Dicke model of 2 qubits

N = 2 qubits with Pauli matrices X, Y, Z couple to an untruncated mode through q = a + a† and y = ΣXᵢ/√N. In units of a's quantum,
H = a†a + 0.125ΣZᵢ + qy.
Enclose the ground energy E over all spin sectors, and ⟨q²⟩.

Bounds, which may include a small safety margin, are rounded outwards (lower ones down, upper ones up), and product states' energies are rounded up. Gaps come from the printed numbers.

With |A|² = A†A, a†a = |a − a†|²/4 + q²/4 − 1/2, so the commuting coordinates x = (q, y) have the potential xᵀKx/4, with K = [1, 2; 2, 0]. The qubits' splitting is Δ = 0.25. If their total spin were an oscillator (Holstein–Primakoff), the squared frequencies would be the eigenvalues of diag(1, 0.25)(K + diag(0, 0.25)), so z² − 1.0625z − 0.9375 = 0 and z ≈ −0.573, 1.64. A negative root means that ⟨X⟩ = 0 is unstable at large N, so there is no estimate. A product state with ⟨X⟩ = 0.998, and each mode in its best Gaussian state, gives E ≤ −2.00781. Ritz's method on 243 permutation-symmetric states about ⟨X⟩ = 0 gives E ≤ −2.00950, a gain of C ≈ 0.00169.

From below, subtract |A|²/4 for one operator A on each mode and each qubit, as if the ground state were a Gaussian in x.
For a: A = (a − a†) + 0.995q + 1.989y. Its commutator leaves (0.995 − 1)/2 = −0.0025.
For a qubit: A = −icY + 2.001(X − y/√2) + (0.092q + 0.208y)/√2. Its own X has the weight 2.001 + (0.208 − 2.001)/2 = 1.1045, so c = 0.25/1.1045 ≈ 0.22635 makes the commutator supply 0.125Z. In the sum over the group, Σ(X − y/√N)² = N − y² and its cross terms cancel, so the group costs 2(c² + 2.001²)/4 ≤ 2.02762.
Let W's rows be the linear forms in x that end each A. What is left of K is
K + diag(0, 2.001²) − WᵀW = [0.001511, 0.001809; 0.001809, 0.004616].
That is positive semidefinite, with the nonzero pivots 0.0015, 0.0025, so E ≥ −0.0025 − 2.02762 = −2.03012.

With more digits, and with parts of W left out:
restriction | lower bound | gap/C | time
no x in the mode's A (adiabatic) | −2.508 | 295 | 10 ms
W diagonal | −2.500 | 290 | 10 ms
no q in the qubits' A | −2.031 | 13 | 10 ms
no y in the mode's A | −2.477 | 277 | 10 ms
no restriction | −2.02805 | 11 | 10 ms

Re-optimized squares give H + 0.05q² ≥ −1.65223 and H − 0.01q² ≥ −2.12043. Subtracting E ≤ −2.0095 and dividing shows 7.1454 ≤ ⟨q²⟩ ≤ 11.093 in the ground state, where a's vacuum has 1.

With one thing changed, and C taken afresh in each row:
change | product state's ⟨X⟩ | its energy | oscillator estimate | E | gap/C
mode–qubit couplings × 0.25 | 0 | −0.2500 | −0.3596 | [−0.3090, −0.3078] | 0.021
× 0.5 | 0.968 | −0.531 | unstable | [−0.589, −0.570] | 0.49
× 0.75 | 0.994 | −1.1388 | unstable | [−1.1716, −1.1473] | 2.9
× 1.5 | 1 | −4.4999 | unstable | [−4.5132, −4.5036] | 2.6
× 2 | 1 | −7.9999 | unstable | [−8.0076, −8.0020] | 2.7
each N × 4 | 0.998 | −8.03124 | unstable | [−8.04069, −8.03208] | 10
each N × 20 | 0.998 | −40.15622 | unstable | [−40.16432, −40.15704] | 8.9